Raising a lower bound with T1 and T2 operators, a few at a time: one N–O σ bond and one O–H σ bond of hydroxylamine with its N–O–H5 angle at 115°

Hydroxylamine (H₃NO, SMILES NO), with its N–O–H5 angle set to 115°. Bond lengths in Å: N–O 1.43; O–H5 0.97. We keep 4 electrons in 4 localized RHF/def2-SVP orbitals, and freeze the other 14. Filled in the mean field: 1 = σ(O–H5), 2 = σ(N–O). Empty: 3 = σ*(N–O), 4 = σ*(O–H5).

Let a_p and b_p remove an up and a down electron from orbital p, and E_pq = a_p†a_q + b_p†b_q. Then H = Σ h_pq E_pq + ½ Σ (pq|rs) (E_pq E_rs − δ_qr E_ps) is defined by these rounded integrals, with h_pq = h_qp and (pq|rs) = (qp|rs) = (rs|pq). Any others are set to zero. That can drop small repulsion integrals. With that and the rounding, this H is only a model of the active space. Energies are in millihartree.
h11 = −2899, h22 = −2666, h33 = −1714, h44 = −1586, h12 = −243, h13 = 78, h14 = −345, h23 = 341, h24 = −8, h34 = 31
(11|11) = 870, (11|22) = 534, (11|33) = 500, (11|44) = 710, (22|22) = 767, (22|33) = 701, (22|44) = 456, (33|33) = 709, (33|44) = 430, (44|44) = 670
(12|12) = 33, (13|13) = 27, (14|14) = 173, (23|23) = 202, (24|24) = 20, (34|34) = 17
(11|12) = 11, (11|13) = −9, (11|14) = 108, (11|23) = −159, (11|24) = 21, (11|34) = 7, (22|12) = 51, (22|13) = −40, (22|14) = 125, (22|23) = −51, (22|24) = −14, (22|34) = 8, (33|12) = 35, (33|13) = −29, (33|14) = 121, (33|24) = −16, (33|34) = 12, (44|12) = −5, (44|14) = 26, (44|23) = −127, (44|24) = 18, (44|34) = 11
(12|13) = −28, (12|14) = 20, (12|23) = −11, (12|24) = 13, (12|34) = −16, (13|14) = −9, (13|23) = 3, (13|24) = −14, (13|34) = 17, (14|23) = −68, (14|24) = −19, (14|34) = 12, (23|24) = 2, (23|34) = −12, (24|34) = −16

E₀ is the lowest energy of this finite-basis H for N↑ = 2 up and N↓ = 2 down electrons. Write u_p = a_p†a_p and d_p = b_p†b_p for the occupations. ⟨H⟩ is linear in the moments, the expectation values of normal-ordered products, which make up the reduced density matrices (RDMs). As H is real, we can take the state to be real, so that a product and its adjoint have the same moment. We also average every state over exchanging up and down, so that ⟨d1⟩ = ⟨u1⟩ and so on. Minimizing ⟨H⟩ over all values of the moments that meet a chosen set of necessary conditions is a semidefinite program, and gives a lower bound (the variational 2-RDM method, or bootstrap).

The N-representability conditions that we impose are:
- Sum rules: ⟨(N↑ − 2)X⟩ = ⟨(N↓ − 2)X⟩ = 0, where X is 1, a_p†a_q or b_p†b_q.
- The square O†O has ⟨O†O⟩ ≥ 0 for every real combination O of the operators in a chosen basis, so that their moment matrix ⟨A†B⟩ is positive semidefinite. It has a block for each way of changing N↑ and N↓, up to exchanging them: a†a (with b†b and 1), a†b, aa, ba, a†a†, a†b†, a and a†. Complete blocks give the P (pair), Q (hole pair) and G (particle–hole) conditions.

For a cubic operator O, the three-body terms cancel in the anticommutator {O†, O} = O†O + OO†, which we take as its square. So ⟨{O†, O}⟩ ≥ 0 is one more condition on the same moments (Erdahl). Cubic operators in the basis get blocks of their own, with entries ⟨{A†, B}⟩. The blocks are a†aa (with b†ba) and b†aa, which if complete give the T2 condition, and aaa and baa, which give T1. As in the T2′ condition, block a†aa can also take linear operators L′ and L″, through ⟨(O + L′)†(O + L′) + (O + L″)(O + L″)†⟩ ≥ 0.

This H is small enough to diagonalize, so we do that first. To make a trial state, we take the main kets of the exact lowest state, and optimize and round their amplitudes. This trial state, which we don't normalize, gives an upper bound. In its kets, pq creates the singlet pair a_p†b_q† + a_q†b_p†, and pp creates a_p†b_p†.
ψ = 1000|11 22⟩ − 114|11 33⟩ − 81|22 44⟩ + 17|14 23⟩ − 16|12 44⟩ + 11|33 44⟩ − 10|12 34⟩ − 10|22 33⟩ − 9|11 44⟩ − 8|12 33⟩ − 6|14 22⟩ + 5|11 23⟩ + 4|22 34⟩ + 2|23 44⟩ + 2|24 33⟩ − |13 44⟩
Its energy is U ≈ −7466.923, and its correlation energy, counted from its first ket, is 44. The orbitals hold 1.98, 1.97, 0.03 and 0.02 electrons. By the gap we mean U minus the lower bound, and by a gain or loss a rise or fall of the lower bound. We also use E₀ to judge our progress and decide when to stop.

We start with every linear and quadratic operator in the basis. The bound is then −7467.815.

At each step we look for single operators or small groups that would rule out the current minimizer, and shortlist them, mainly by cheap estimates that use ψ. We try each candidate by solving again, and keep the one that raises the bound most per operator. Those that we show or work through are picked afterwards: the winner, and a sample that favours large gains and violations. Choices are made before rounding, and ties or very near ties are broken arbitrarily. Gains, losses and computed bounds follow from the rounded gaps, so a very small gain or loss shows as zero. Moments, matrix entries, weights and other diagnostics are each rounded from unrounded values, so they can disagree in the last digits, or show as zero when small. Numbers are computed in floating point unless they are called proved. Proved bounds are rounded outwards, and the windows between them come from the printed numbers, as do percentages. By the minimizer we mean the optimal moments, taken near their analytic centre if they aren't unique.

In tables, O combines the new operators, and perhaps some already in the basis, so that its square has a negative average at the minimizer.

Steps 1 to 10, showing only what we keep:
step | gap | add | O | ⟨{O†, O}⟩ | in ψ | gain
1 | 0.892 | b3†a3a2, b4†a3a1 | b3†a3a2 + 0.1 b4†a3a1 | −0.00036 | 0.000032 | 0.097
2 | 0.795 | b3†a4a1 | b3†a4a1 + 0.2 b4†a3a1 | −0.00019 | 0.00045 | 0.126
3 | 0.669 | b1†a4a3 | b3†a4a1 + 0.9 b3†a3a2 + 0.1 b4†a3a1 − 0.02 b1†a4a3 | −0.00013 | 0.00030 | 0.054
4 | 0.615 | b1†a2a1 | b1†a2a1 − 0.2 b4†a3a1 | −0.00036 | 0.000072 | 0.032
5 | 0.583 | b4†a4a2 | b4†a4a2 − 0.3 b4†a3a1 | −0.00024 | 0.00014 | 0.081
6 | 0.502 | b2†a3a1 | b1†a2a1 + 0.8 b3†a4a1 + 0.8 b3†a3a2 + 0.1 b2†a3a1 | −0.00021 | 0.00033 | 0.031
7 | 0.471 | b3†a4a3 | b3†a4a3 + 0.5 b3†a4a1 + 0.3 b4†a4a2 + 0.2 b2†a3a1 | −0.00039 | 0.00011 | 0.039
8 | 0.432 | b1†a3a2 | b1†a3a2 − 0.6 b3†a4a3 | −0.00024 | 0.000034 | 0.057
9 | 0.375 | b2†a4a1 | b1†a2a1 − 0.8 b2†a4a1 − 0.2 b4†a3a1 | −0.00051 | 0.00013 | 0.037
10 | 0.338 | b4†a2a1 | b4†a4a2 + 0.7 b1†a2a1 − 0.4 b3†a4a1 − 0.4 b4†a3a1 + 0.01 b1†a4a3 − 0.01 b4†a2a1 | −0.000073 | 0.000024 | 0.032

The dual solution is a certificate: it writes ⟨H⟩ as the bound plus nonnegative terms, such as weighted squares. A term's slack is its value in ψ, so the slacks add up to the gap and show where the bound, or ψ, falls short. In a tight certificate, an operator's square can therefore have a large weight only if the operator nearly annihilates ψ. A certificate's split into squares isn't unique, so squares that we quote in different places can come from different splits. If a square averages to −v at the minimizer, forcing it up to zero should raise the bound by about kv²/2, where k is its stiffness. A new operator often gains more than that, since it allows other squares too. One extra solve gives the stiffness of every square: 1/k = gᵀ(∇²Φ)⁻¹g, where g is the gradient of that average with respect to the independent moments, and Φ = −μ Σ log det is the interior-point solver's barrier, summed over the blocks and scalar inequalities, at the central path's point with μ = gap/200.

Step 11. The gap is 0.306. We try 23 candidates, and show 7.
Slack in each block or other part of the certificate, leaving out any that rounds to zero: a†a 0.156, a†b 0.018, aa 0.008, ba 0.027, a†a† 0.008, a†b† 0.039, b†aa 0.050.
Terms with most slack, taking at most one from each block: the square of a2†a3 + b2†b3 − 0.45 a1†a4 − 0.45 b1†b4 + … with weight 380 has 0.10; the square of b3†a3a2 + 0.49 b3†a4a1 + 0.4 b4†a4a2 + 0.37 b1†a2a1 + … with weight 450 has 0.032; the square of a1†b2† + a2†b1† + 0.79 a1†b1† + 0.59 a2†b2† + … with weight 56 has 0.020.
(a) The minimizer has ⟨a1†b1†b3a2⟩ = 0.00028 (0.00003 in ψ; coefficient −112 in ⟨H⟩, counting every term with this moment). For A = b1†a3a2, B = b2†a2a1 and C = b3†a4a3,
⟨{A†, A}⟩ = ⟨u1⟩ − ⟨u1d2⟩ − ⟨u1d3⟩ + ⟨u2u3⟩ = 0.00017
⟨{A†, B}⟩ = ⟨a1†b1†b3a2⟩ = 0.00028, ⟨{B†, B}⟩ = ⟨u2⟩ + ⟨u1u2⟩ − ⟨u1d2⟩ − ⟨u2d2⟩ = 0.00044
⟨{A†, C}⟩ = ⟨a1†b4†b2a3⟩ = 0.00027, ⟨{B†, C}⟩ = 0, ⟨{C†, C}⟩ = ⟨u3⟩ + ⟨u3u4⟩ − ⟨u3d3⟩ − ⟨u3d4⟩ = 0.0005
So O = A − 0.5B − 0.4C has ⟨{O†, O}⟩ = −0.00014, against 0.00016 in ψ.
Adding b2†a2a1 would give the enlarged matrix the lowest eigenvalue −0.00014, whose eigenvector's square has stiffness 2300000, which suggests a gain of 0.023. It gains 0.031.
(b) For A = b2†a2a1 and B = b3†a4a2,
⟨{A†, A}⟩ = ⟨u2⟩ + ⟨u1u2⟩ − ⟨u1d2⟩ − ⟨u2d2⟩ = 0.000441
⟨{A†, B}⟩ = ⟨a1†b3†b2a4⟩ = −0.00312, ⟨{B†, B}⟩ = ⟨u3⟩ + ⟨u2u4⟩ − ⟨u2d3⟩ − ⟨u3d4⟩ = 0.0196
So O = A + 0.16B has ⟨{O†, O}⟩ = −0.000056, against 0.000049 in ψ.
Adding b2†a2a1 and b3†a4a2 would give eigenvalue −0.00030 and stiffness 1300000, so we expect 0.059. They gain 0.051, and separately they gain 0.031 and 0.006.
(c) The minimizer has ⟨a1†b1†b3a2⟩ = 0.00028 (0.00003 in ψ; coefficient −112 in ⟨H⟩) and ⟨u3⟩ = 0.01447 (0.01419 in ψ). For A = b2a4a3, B = b1a4a1 and C = b3a3a1,
⟨{A†, A}⟩ = 1 − ⟨u2⟩ − ⟨u3⟩ − ⟨u4⟩ + ⟨u2d3⟩ + ⟨u2d4⟩ + ⟨u3u4⟩ = 0.00044
⟨{A†, B}⟩ = ⟨a1†b1†b3a2⟩ = 0.00028, ⟨{B†, B}⟩ = 1 − 2⟨u1⟩ − ⟨u4⟩ + ⟨u1u4⟩ + ⟨u1d1⟩ + ⟨u1d4⟩ = 0.00017
⟨{A†, C}⟩ = −⟨a1†b3†b2a4⟩ = 0.0031, ⟨{B†, C}⟩ = ⟨a1†b4†b3a3⟩ = 0.0000, ⟨{C†, C}⟩ = 1 − ⟨u1⟩ − 2⟨u3⟩ + ⟨u1u3⟩ + ⟨u1d3⟩ + ⟨u3d3⟩ = 0.020
So O = A − 0.7B − 0.2C has ⟨{O†, O}⟩ = −0.00031, against 0.00015 in ψ.
Adding b3a3a1, b1a4a1 and b2a4a3 would give eigenvalue −0.00025 and stiffness 1100000, so we expect 0.034. They gain 0.026, though none of them helps alone.
Gains from other candidates: b2†a3a2 → 0.007; b2†a4a3 → 0.019; b3†a3a1 → 0.013; b3†a3a1 and b3†a4a2 → 0.045.
We keep b2†a2a1, which takes two electrons from σ(O–H5) and σ(N–O) and puts one into σ(N–O). The new certificate has b2†a2a1 in the square of b1†a3a2 − 0.85 b3†a4a3 − 0.73 b3†a4a1 − 0.15 b2†a2a1 + …, with weight 349, and its cross terms with b2†a2a1 supply −105 of the coefficient −112 of ⟨a1†b1†b3a2⟩ in ⟨H⟩.

Step 12. The gap is 0.275. We try 22 candidates, and show 9.
(a) The minimizer has ⟨u3d4⟩ = 0.00117 (0.00095 in ψ). For A = b2†a2a1, B = b3†a4a1, C = b1†a2a1 and D = b2†a4a3,
⟨{A†, A}⟩ = ⟨u2⟩ + ⟨u1u2⟩ − ⟨u1d2⟩ − ⟨u2d2⟩ = 0.00044
⟨{A†, B}⟩ = −⟨a2†b3†b2a4⟩ = −0.000129, ⟨{B†, B}⟩ = ⟨u3⟩ + ⟨u1u4⟩ − ⟨u1d3⟩ − ⟨u3d4⟩ = 0.00034
⟨{A†, C}⟩ = ⟨a1†a2⟩ − ⟨d1a1†a2⟩ − ⟨d2a1†a2⟩ = −0.00005, ⟨{B†, C}⟩ = −⟨a1†b4†b2a3⟩ = −0.00026, ⟨{C†, C}⟩ = ⟨u1⟩ + ⟨u1u2⟩ − ⟨u1d1⟩ − ⟨u1d2⟩ = 0.00054
⟨{A†, D}⟩ = ⟨a1†a2†a4a3⟩ = −0.0155, ⟨{B†, D}⟩ = −⟨a1†b2†b3a3⟩ = −0.0073, ⟨{C†, D}⟩ = 0, ⟨{D†, D}⟩ = ⟨u2⟩ − ⟨u2d3⟩ − ⟨u2d4⟩ + ⟨u3u4⟩ = 0.98
So O = A + B + 0.5C + 0.02D has ⟨{O†, O}⟩ = −0.00017, against 0.000065 in ψ.
Adding b2†a4a3 would give eigenvalue −0.00014 and stiffness 3200000, so we expect 0.031. It gains 0.042.
(b) For A = b2†a2a1 and B = b3†a4a2,
⟨{A†, A}⟩ = ⟨u2⟩ + ⟨u1u2⟩ − ⟨u1d2⟩ − ⟨u2d2⟩ = 0.000437
⟨{A†, B}⟩ = ⟨a1†b3†b2a4⟩ = −0.00304, ⟨{B†, B}⟩ = ⟨u3⟩ + ⟨u2u4⟩ − ⟨u2d3⟩ − ⟨u3d4⟩ = 0.0196
So O = A + 0.15B has ⟨{O†, O}⟩ = −0.000034, against 0.000054 in ψ.
Adding b3†a4a2 would give eigenvalue −0.00011 and stiffness 2400000, so we expect 0.015. It gains 0.020.
(c) The minimizer has ⟨u3⟩ = 0.01447 (0.01419 in ψ). For A = b4a3a2 and B = b2a4a3,
⟨{A†, A}⟩ = 1 − ⟨u2⟩ − ⟨u3⟩ − ⟨u4⟩ + ⟨u2u3⟩ + ⟨u2d4⟩ + ⟨u3d4⟩ = 0.00022
⟨{A†, B}⟩ = −⟨a2†b4†b2a4⟩ = 0.00048, ⟨{B†, B}⟩ = 1 − ⟨u2⟩ − ⟨u3⟩ − ⟨u4⟩ + ⟨u2d3⟩ + ⟨u2d4⟩ + ⟨u3u4⟩ = 0.00044
So O = A − 0.8B has ⟨{O†, O}⟩ = −0.00027, against 0.000072 in ψ.
Adding b4a3a2 and b2a4a3 would give eigenvalue −0.00016 and stiffness 630000, so we expect 0.008. They gain 0.011, though neither helps alone.
Gains from other candidates: b1†a4a1 → 0.008; b2†a3a2, b3†a2a1 and b4†a4a3 → 0.091; b2†a4a2 → 0.011; b4†a4a1 → 0.027; b1a3a1, b2a4a1 and b1a4a2 → 0.011; b1a3a1, b4a3a2 and b2a4a3 → 0.013.
We keep b2†a4a3, which takes two electrons from σ*(N–O) and σ*(O–H5) and puts one into σ(N–O). To see why b2†a2a1 and b2†a4a3 go together, note that (b2†a2a1)†|14 23⟩ = −(b2†a4a3)†|11 22⟩. These kets have amplitudes 17 and 1000 in ψ, so they cancel in the adjoint of b2†a2a1 + 0.017 b2†a4a3. Its square averages to 0.00031 in ψ, against 0.00060 for b2†a2a1 alone.

Step 13. The gap is 0.233. We try 22 candidates, and show 10.
(a) For A = b4†a4a1 and B = b2†a2a1,
⟨{A†, A}⟩ = ⟨u4⟩ + ⟨u1u4⟩ − ⟨u1d4⟩ − ⟨u4d4⟩ = 0.00025
⟨{A†, B}⟩ = −⟨a2†b4†b2a4⟩ = 0.00050, ⟨{B†, B}⟩ = ⟨u2⟩ + ⟨u1u2⟩ − ⟨u1d2⟩ − ⟨u2d2⟩ = 0.00052
So O = A − 0.8B has ⟨{O†, O}⟩ = −0.00022, against 0.000072 in ψ.
Adding b4†a4a1 would give eigenvalue −0.00018 and stiffness 730000, so we expect 0.012. It gains 0.023.
(b) For A = b4a3a2 and B = b2a4a3,
⟨{A†, A}⟩ = 1 − ⟨u2⟩ − ⟨u3⟩ − ⟨u4⟩ + ⟨u2u3⟩ + ⟨u2d4⟩ + ⟨u3d4⟩ = 0.00025
⟨{A†, B}⟩ = −⟨a2†b4†b2a4⟩ = 0.00050, ⟨{B†, B}⟩ = 1 − ⟨u2⟩ − ⟨u3⟩ − ⟨u4⟩ + ⟨u2d3⟩ + ⟨u2d4⟩ + ⟨u3u4⟩ = 0.00052
So O = A − 0.8B has ⟨{O†, O}⟩ = −0.00022, against 0.000072 in ψ.
Adding b4a3a2 and b2a4a3 would give eigenvalue −0.00013 and stiffness 680000, so we expect 0.006. They gain 0.009, though neither helps alone.
(c) For A = b3†a4a1, B = b3†a4a2, C = b2†a4a3 and D = b1†a4a3,
⟨{A†, A}⟩ = ⟨u3⟩ + ⟨u1u4⟩ − ⟨u1d3⟩ − ⟨u3d4⟩ = 0.000388
⟨{A†, B}⟩ = ⟨u4a1†a2⟩ − ⟨d3a1†a2⟩ = 0.00052, ⟨{B†, B}⟩ = ⟨u3⟩ + ⟨u2u4⟩ − ⟨u2d3⟩ − ⟨u3d4⟩ = 0.0197
⟨{A†, C}⟩ = −⟨a1†b2†b3a3⟩ = −0.00699, ⟨{B†, C}⟩ = −⟨a2†b2†b3a3⟩ = 0.1130, ⟨{C†, C}⟩ = ⟨u2⟩ − ⟨u2d3⟩ − ⟨u2d4⟩ + ⟨u3u4⟩ = 0.978
⟨{A†, D}⟩ = −⟨a1†b1†b3a3⟩ = 0.0097, ⟨{B†, D}⟩ = −⟨a1†b2†b3a3⟩ = −0.007, ⟨{C†, D}⟩ = ⟨a1†a2⟩ − ⟨d3a1†a2⟩ − ⟨d4a1†a2⟩ = 0.000, ⟨{D†, D}⟩ = ⟨u1⟩ − ⟨u1d3⟩ − ⟨u1d4⟩ + ⟨u3u4⟩ = 0.98
So O = A − 0.2B + 0.03C − 0.01D has ⟨{O†, O}⟩ = −0.000051, against 0.000039 in ψ.
Adding b3†a4a2 would give eigenvalue −0.00013 and stiffness 2400000, so we expect 0.020. It gains 0.051.
Gains from other candidates: b1†a3a1 → 0.012; b1†a4a2 → 0.008; b2†a4a2 → 0.009; b2†a4a2 and b4†a4a3 → 0.039; b3†a2a1 → 0.013; b4†a3a2 → 0.045; b4a2a1, b4a3a2 and b2a4a3 → 0.012.
We keep b3†a4a2, which takes two electrons from σ(N–O) and σ*(O–H5) and puts one into σ*(N–O). Since b3†a4a2 takes an electron from the nearly empty σ*(O–H5), and its adjoint takes an electron from the nearly empty σ*(N–O), both nearly annihilate ψ, and its square averages to only 0.019 there. The new certificate has b3†a4a2 in the square of b3†a4a1 + 0.37 b4†a4a2 − 0.37 b1†a2a1 − 0.27 b3†a4a2 + 0.12 b1†a3a2 + …, with weight 739, and its cross terms with b3†a4a2 supply 47 of the coefficient 68 of ⟨a1†b4†b3a3⟩ in ⟨H⟩.

Step 14. The gap is 0.182. We try 22 candidates, and show 10.
Slack by part: a†a 0.099, a†b 0.029, aa 0.004, ba 0.012, a†a† 0.003, a†b† 0.008, b†aa 0.027.
Terms with most slack: the square of a2†a3 + b2†b3 − 0.71 a1†a4 − 0.71 b1†b4 + … with weight 264 has 0.080; the square of a2†b3 + 0.76 a1†b4 + 0.48 a1†b3 + 0.16 a4†b4 + … with weight 289 has 0.021; the square of b3†a4a1 + 0.87 b3†a4a3 − 0.43 b1†a3a2 + 0.41 b2†a2a1 + … with weight 499 has 0.018.
(a) For A = b4†a4a2, B = b4†a3a2, C = b4†a3a1 and D = b2†a4a3,
⟨{A†, A}⟩ = ⟨u4⟩ + ⟨u2u4⟩ − ⟨u2d4⟩ − ⟨u4d4⟩ = 0.001502
⟨{A†, B}⟩ = ⟨u2a3†a4⟩ − ⟨d4a3†a4⟩ = −0.000328, ⟨{B†, B}⟩ = ⟨u4⟩ + ⟨u2u3⟩ − ⟨u2d4⟩ − ⟨u3d4⟩ = 0.00046
⟨{A†, C}⟩ = ⟨a1†a3†a4a2⟩ = 0.005222, ⟨{B†, C}⟩ = ⟨u3a1†a2⟩ − ⟨d4a1†a2⟩ = −0.00043, ⟨{C†, C}⟩ = ⟨u4⟩ + ⟨u1u3⟩ − ⟨u1d4⟩ − ⟨u3d4⟩ = 0.01959
⟨{A†, D}⟩ = −⟨a2†b2†b4a3⟩ = 0.0000, ⟨{B†, D}⟩ = ⟨a2†b2†b4a4⟩ = −0.0083, ⟨{C†, D}⟩ = ⟨a1†b2†b4a4⟩ = 0.0153, ⟨{D†, D}⟩ = ⟨u2⟩ − ⟨u2d3⟩ − ⟨u2d4⟩ + ⟨u3u4⟩ = 0.98
So O = A + 0.6B − 0.26C + 0.01D has ⟨{O†, O}⟩ = −0.000064, against 0.000040 in ψ.
Adding b4†a3a2 would give eigenvalue −0.00012 and stiffness 2400000, so we expect 0.017. It gains 0.026.
(b) The minimizer has ⟨a1†a3⟩ = 0.0016 (0.0000 in ψ; coefficient 312 in ⟨H⟩). For A = b4a3a2, B = b2a4a3 and C = b4a2a1,
⟨{A†, A}⟩ = 1 − ⟨u2⟩ − ⟨u3⟩ − ⟨u4⟩ + ⟨u2u3⟩ + ⟨u2d4⟩ + ⟨u3d4⟩ = 0.00025
⟨{A†, B}⟩ = −⟨a2†b4†b2a4⟩ = 0.00049, ⟨{B†, B}⟩ = 1 − ⟨u2⟩ − ⟨u3⟩ − ⟨u4⟩ + ⟨u2d3⟩ + ⟨u2d4⟩ + ⟨u3u4⟩ = 0.00063
⟨{A†, C}⟩ = ⟨a1†a3⟩ − ⟨u2a1†a3⟩ − ⟨d4a1†a3⟩ = 0.00017, ⟨{B†, C}⟩ = 0, ⟨{C†, C}⟩ = 1 − ⟨u1⟩ − ⟨u2⟩ − ⟨u4⟩ + ⟨u1u2⟩ + ⟨u1d4⟩ + ⟨u2d4⟩ = 0.0007
So O = A − 0.7B − 0.2C has ⟨{O†, O}⟩ = −0.00017, against 0.000042 in ψ.
Adding b4a2a1, b4a3a2 and b2a4a3 would give eigenvalue −0.00011 and stiffness 780000, so we expect 0.005. They gain 0.003, though none of them helps alone.
Gains from other candidates: b1†a4a1 → 0.014; b2†a3a2 → 0.012; b3†a2a1 → 0.016; b3†a3a1 → 0.013; b3†a3a1 and b4†a4a3 → 0.042; b4†a4a1 → 0.009; b4†a4a3 → 0.023; b4a4a1, b4a3a2 and b2a4a3 → 0.002.
We keep b4†a3a2, which takes two electrons from σ(N–O) and σ*(N–O) and puts one into σ*(O–H5). Note that (b4†a3a2)†|12 44⟩ = −(b1†a4a3)†|11 22⟩. These kets have amplitudes −16 and 1000 in ψ, so they cancel in the adjoint of b4†a3a2 − 0.016 b1†a4a3. Its square averages to 0.00024 in ψ, against 0.00049 for b4†a3a2 alone. The new certificate has b4†a3a2 in the square of b3†a4a1 + 0.87 b4†a3a2 − 0.25 b1†a3a2 + 0.24 b4†a4a2 + …, with weight 672, and its cross terms with b4†a3a2 supply 296 of the coefficient 500 of ⟨d2a1†a4⟩ in ⟨H⟩.

Step 15. The gap is 0.156. We try 20 candidates, and show 8.
add | lowest eigenvector of the enlarged matrix | eigenvalue −v | eigenvector's square in ψ | k | kv²/2 | gain
b1†a3a1, b1†a4a2, b3†a2a1 | 0.7 b1†a3a1 + 0.5 b1†a2a1 − 0.3 b4†a3a2 − 0.3 b2†a2a1 + … | −0.00013 | 0.000001 | 530000 | 0.004 | 0.036
b1†a4a1 | 0.6 b1†a4a1 − 0.5 b4†a4a2 − 0.3 b1†a2a1 − 0.3 b2†a4a1 + … | −0.000074 | 0.000012 | 820000 | 0.002 | 0.007
b1†a4a2 | 0.6 b2†a4a1 + 0.6 b2†a2a1 + 0.4 b3†a4a1 + 0.07 b1†a4a2 + … | −0.000032 | 0.000010 | 13000000 | 0.007 | 0.015
b2†a3a2 | 0.7 b3†a4a3 − 0.4 b4†a4a2 − 0.3 b4†a3a2 − 0.2 b2†a3a2 + … | −0.000021 | 0.0000067 | 10000000 | 0.002 | 0.011
b2†a4a2 | 0.6 b2†a4a2 + 0.5 b1†a2a1 − 0.4 b2†a2a1 + 0.4 b4†a4a2 + … | −0.000082 | 0.000029 | 720000 | 0.002 | 0.004
b3†a2a1 | 0.6 b2†a2a1 − 0.5 b3†a4a3 + 0.5 b3†a4a1 + 0.01 b3†a2a1 + … | −0.000025 | 0.000012 | 33000000 | 0.010 | 0.014
b1a3a1, b4a3a2, b2a4a3 | 0.9 b4a3a2 − 0.5 b2a4a3 + 0.03 b1a3a1 | −0.000028 | 0.000024 | 1600000 | 0.001 | 0.001
b4a3a2, b2a4a3 | 0.9 b4a3a2 − 0.5 b2a4a3 | −0.000010 | 0.000026 | 1700000 | <0.001 | 0.000
We keep b1†a4a2, which takes two electrons from σ(N–O) and σ*(O–H5) and puts one into σ(O–H5). Since b1†a4a2 puts an electron into the nearly full σ(O–H5), and its adjoint puts an electron into the nearly full σ(N–O), both nearly annihilate ψ, and its square averages to only 0.019 there.

Step 16. The gap is 0.141. We try 15 candidates, and show 8.
add | eigenvector | −v | in ψ | k | kv²/2 | gain
b1†a3a1 | 0.5 b1†a2a1 − 0.5 b2†a2a1 + 0.5 b1†a3a1 − 0.3 b3†a4a1 + … | −0.000088 | 0.000024 | 730000 | 0.003 | 0.012
b2†a3a2 | 0.5 b4†a4a2 − 0.4 b3†a4a3 + 0.4 b3†a4a1 + 0.3 b2†a3a2 + … | −0.000034 | 0.0000077 | 4200000 | 0.002 | 0.012
b2†a4a2 | 0.6 b2†a4a2 − 0.5 b2†a2a1 − 0.3 b3†a4a1 + 0.3 b4†a4a2 + … | −0.000074 | 0.0000086 | 750000 | 0.002 | 0.006
b3†a2a1 | 0.6 b3†a4a1 + 0.5 b2†a2a1 + 0.4 b2†a4a1 + 0.01 b3†a2a1 + … | −0.000021 | 0.0000046 | 30000000 | 0.007 | 0.007
b3†a3a1 | 0.6 b3†a3a1 + 0.6 b3†a4a1 + 0.3 b3†a4a3 − 0.3 b3†a4a2 + … | −0.000041 | 0.000012 | 2500000 | 0.002 | 0.007
b4†a4a1 | 0.7 b4†a4a1 − 0.6 b2†a2a1 − 0.3 b3†a4a3 − 0.2 b4†a4a2 + … | −0.000058 | 0.000010 | 1900000 | 0.003 | 0.008
b4†a4a3 | 0.7 b4†a4a3 − 0.5 b4†a4a2 − 0.3 b3†a3a2 + 0.2 b3†a4a3 + … | −0.00012 | 0.000006 | 420000 | 0.003 | 0.010
b4a3a2, b2a4a3 | 0.9 b4a3a2 − 0.5 b2a4a3 | −0.000013 | 0.000026 | 2000000 | <0.001 | 0.000
We keep b1†a3a1, which takes two electrons from σ(O–H5) and σ*(N–O) and puts one into σ(O–H5). The new certificate has b1†a3a1 in the square of b3†a4a3 − 0.58 b3†a4a1 + 0.29 b1†a3a1 + 0.22 b1†a3a2 + …, with weight 609, and its cross terms with b1†a3a1 supply 79 of the coefficient 128 of ⟨u3a1†a2⟩ in ⟨H⟩.

Step 17. The gap is 0.129. We try 17 candidates, and show 7.
Terms with most slack: the square of a2†a3 + b2†b3 − 0.93 a1†a4 − 0.93 b1†b4 + … with weight 200 has 0.074; the square of a1†b4 + 0.98 a2†b3 + 0.29 a1†b3 − 0.1 a3†b2 + … with weight 447 has 0.020.
add | eigenvector | −v | in ψ | k | kv²/2 | gain
b2†a3a2 | 0.6 b2†a3a2 + 0.5 b1†a3a1 + 0.4 b1†a2a1 + 0.3 b3†a4a1 + … | −0.000041 | 0.0000016 | 2900000 | 0.002 | 0.007
b2†a4a2 | 0.7 b2†a4a2 − 0.5 b3†a4a3 − 0.3 b4†a4a2 − 0.3 b1†a3a1 + … | −0.000036 | 0.0000020 | 2500000 | 0.002 | 0.009
b3†a2a1 | 0.7 b1†a3a1 + 0.4 b3†a4a1 − 0.4 b3†a3a2 + 0.024 b3†a2a1 + … | −0.000031 | 0.0000006 | 6600000 | 0.003 | 0.009
b3†a3a1 | 0.6 b3†a3a1 − 0.4 b2†a2a1 + 0.4 b3†a4a3 − 0.3 b3†a4a2 + … | −0.000025 | 0.0000023 | 2600000 | 0.001 | 0.007
b4†a4a1 | 0.7 b4†a4a1 − 0.5 b2†a2a1 − 0.4 b3†a4a3 + 0.07 b1†a3a2 + … | −0.000053 | 0.0000073 | 1900000 | 0.003 | 0.009
b4a2a1, b4a3a2, b2a4a3 | 0.9 b4a3a2 − 0.5 b2a4a3 − 0.1 b4a2a1 | −0.000026 | 0.000019 | 2000000 | 0.001 | 0.001
b4a3a1, b4a3a2, b2a4a3 | 0.9 b4a3a2 − 0.5 b2a4a3 + 0.05 b4a3a1 | −0.000018 | 0.000021 | 1900000 | <0.001 | 0.000
We keep b2†a4a2, which takes two electrons from σ(N–O) and σ*(O–H5) and puts one into σ(N–O).

Step 18. The gap is 0.120. We try 16 candidates.
Slack by part: a†a 0.078, a†b 0.022, ba 0.004, a†b† 0.006, b†aa 0.010.
As a check, we then solve for each operator not yet in block b†aa, with these gains: b1†a4a1 → 0.004; b2†a3a2 → 0.008; b3†a2a1 → 0.015; b3†a3a1 → 0.008; b4†a4a1 → 0.011; b4†a4a3 → 0.020.
The best of these is also the best of our candidates. We keep b4†a4a3, which takes two electrons from σ*(N–O) and σ*(O–H5) and puts one into σ*(O–H5). Note that b4†a4a3|14 23⟩ = −b4†a2a1|11 22⟩. These kets have amplitudes 17 and 1000 in ψ, so they cancel in b4†a4a3 + 0.017 b4†a2a1. Its square averages to 0.00032 in ψ, against 0.00060 for b4†a4a3 alone. The new certificate has b4†a4a3 in the square of b2†a4a2 − 0.95 b4†a4a3 − 0.41 b3†a4a3 − 0.38 b1†a3a1 + …, with weight 563.

Step 19. The gap is 0.100. We try 16 candidates, and show 6.
add | eigenvector | −v | in ψ | k | kv²/2 | gain
b2†a3a2 | 0.6 b2†a3a2 + 0.6 b4†a4a3 + 0.5 b1†a3a1 − 0.1 b1†a4a2 + … | −0.000055 | 0.0000055 | 1200000 | 0.002 | 0.002
b3†a2a1 | 0.7 b1†a3a1 − 0.4 b2†a4a2 + 0.3 b1†a3a2 + 0.019 b3†a2a1 + … | −0.0000086 | 0.0000010 | 59000000 | 0.002 | 0.003
b4†a4a1 | 0.7 b4†a4a1 − 0.6 b2†a2a1 + 0.2 b2†a4a2 − 0.1 b3†a4a3 + … | −0.000064 | 0.0000050 | 1200000 | 0.002 | 0.003
b4a2a1, b4a3a2, b2a4a3 | 0.9 b4a3a2 − 0.5 b2a4a3 − 0.1 b4a2a1 | −0.000039 | 0.000019 | 1600000 | 0.001 | 0.000
b3a3a1, b4a3a2, b2a4a3 | 0.8 b4a3a2 − 0.7 b2a4a3 + 0.04 b3a3a1 | −0.000035 | 0.000027 | 1200000 | 0.001 | 0.000
b4a3a2, b2a4a3 | 0.9 b4a3a2 − 0.5 b2a4a3 | −0.000028 | 0.000026 | 1500000 | 0.001 | 0.000
We keep b3†a2a1, which takes two electrons from σ(O–H5) and σ(N–O) and puts one into σ*(N–O). Note that b2†a4a2|14 23⟩ = b3†a2a1|11 22⟩ and b2†a4a2|12 34⟩ = −b3†a2a1|11 22⟩. In ψ, |14 23⟩, |12 34⟩ and |11 22⟩ have amplitudes 17, −10 and 1000, so they cancel in b2†a4a2 − 0.027 b3†a2a1. Its square averages to 0.0010 in ψ, against 0.0018 for b2†a4a2 alone.

Step 20. The gap is 0.097. We try 14 candidates, and show 7.
Terms with most slack: the square of a1†a4 + b1†b4 − 0.78 a2†a3 − 0.78 b2†b3 + … with weight 203 has 0.050.
add | eigenvector | −v | in ψ | k | kv²/2 | gain
b1†a4a1 | 0.7 b1†a4a1 + 0.6 b2†a4a2 + 0.3 b2†a2a1 − 0.09 b1†a3a1 + … | −0.000032 | 0.0000016 | 970000 | <0.001 | 0.002
b4†a4a1 | 0.7 b4†a4a1 − 0.7 b2†a2a1 − 0.1 b3†a4a3 + 0.1 b2†a4a2 + … | −0.000079 | 0.0000049 | 1400000 | 0.004 | 0.005
b2†a3a2 | 0.7 b2†a3a2 + 0.6 b4†a4a3 + 0.2 b1†a3a1 + 0.1 b2†a3a1 + … | −0.000076 | 0.0000048 | 1300000 | 0.004 | 0.005
b4a2a1, b4a3a2, b2a4a3 | 0.9 b4a3a2 − 0.5 b2a4a3 − 0.1 b4a2a1 | −0.000053 | 0.000019 | 1800000 | 0.003 | 0.002
b1a3a1, b4a3a2, b2a4a3 | 0.9 b4a3a2 − 0.5 b2a4a3 + 0.021 b1a3a1 | −0.000051 | 0.000021 | 1700000 | 0.002 | 0.002
b4a4a1, b4a3a2, b2a4a3 | 0.8 b4a3a2 − 0.6 b2a4a3 + 0.1 b4a4a1 | −0.000051 | 0.000019 | 1600000 | 0.002 | 0.002
b4a3a2, b2a4a3 | 0.9 b4a3a2 − 0.5 b2a4a3 | −0.000043 | 0.000027 | 1700000 | 0.002 | 0.002
We keep b4†a4a1, which takes two electrons from σ(O–H5) and σ*(O–H5) and puts one into σ*(O–H5). The new certificate has b4†a4a1 in the square of b4†a4a1 + 0.6 b3†a3a2 + 0.22 b1†a2a1 − 0.21 b1†a3a2 + …, with weight 865.

Step 21. The gap is 0.092. We try 3 candidates.
add | eigenvector | −v | in ψ | k | kv²/2 | gain
b1†a4a1 | 0.6 b1†a4a1 − 0.5 b2†a4a2 + 0.4 b4†a4a3 + 0.2 b1†a3a1 + … | −0.0000038 | 0.0000017 | 10000000 | <0.001 | 0.001
b2†a3a2 | 0.7 b2†a3a2 − 0.5 b1†a3a1 − 0.3 b3†a4a3 + 0.3 b2†a4a2 + … | −0.0000060 | 0.0000015 | 8900000 | <0.001 | 0.002
b3†a3a1 | 0.6 b4†a4a1 + 0.6 b2†a2a1 + 0.5 b3†a3a1 + 0.2 b3†a4a3 + … | −0.0000034 | 0.0000001 | 99000000 | 0.001 | 0.001
We keep b2†a3a2, which takes two electrons from σ(N–O) and σ*(N–O) and puts one into σ(N–O).

With 22 operators added, the bound is −7467.013 and the gap is 0.090. We stop here, because we find no single operator or small group that rules out the minimizer. Adding many operators at once and pruning them gives no useful small group either.

To judge what completing one block would gain, we can add up kv²/2 over the negative eigenvectors that it would have at the last minimizer:
block | lowest eigenvalue | Σ kv²/2 | gain
a†aa | −0.00031 | 0.037 | 0.075
b†aa | −0.0000013 | 0 | 0.001
aaa | 0 | 0 | 0.000
baa | −0.0000013 | 0 | 0.001
Completing every cubic block would leave a gap of 0.015.

The sum-of-squares certificate for the conditions that we chose, rounded to rational numbers and verified in exact arithmetic, proves E₀ ≥ −7467.013. These are some of its main squares:
weight | operator | slack
778 | a2†b2† + 0.19 a1†b2† + 0.19 a2†b1† + 0.11 a3†b3† + … | 0.009
217 | b1†b4 − 0.84 b2†b3 + 0.8 a1†a4 − 0.54 a2†a3 + … | 0.043
805 | b1†a3a1 − 0.55 b2†a4a2 + 0.49 b3†a4a3 − 0.23 b2†a4a1 + … | 0.002
463 | b4†a3a2 − 0.77 b1†a2a1 − 0.49 b2†a2a1 + 0.31 b2†a3a2 + … | 0.003
344 | b4†a4a3 − 0.71 b2†a3a2 − 0.67 b2†a4a2 − 0.67 b1†a3a2 + … | 0.002
197 | b3†a4a3 − 0.84 b2†a3a2 + 0.8 b1†a3a2 + 0.59 b2†a4a2 + … | 0.001
Note that a2†b2†|11 33⟩ = a3†b3†|11 22⟩. These kets have amplitudes −114 and 1000 in ψ, so they cancel in a2†b2† + 0.11 a3†b3†. Its square averages to 0.00011 in ψ, against 0.013 for a2†b2† alone.

With the trial state, we have proved −7467.013 ≤ E₀ ≤ −7466.923, a window of 0.090, or 0.20% of ψ's correlation energy. Our earlier diagonalization gave E₀ ≈ −7466.938, so the lower bound is off by 0.075 and the upper by 0.015.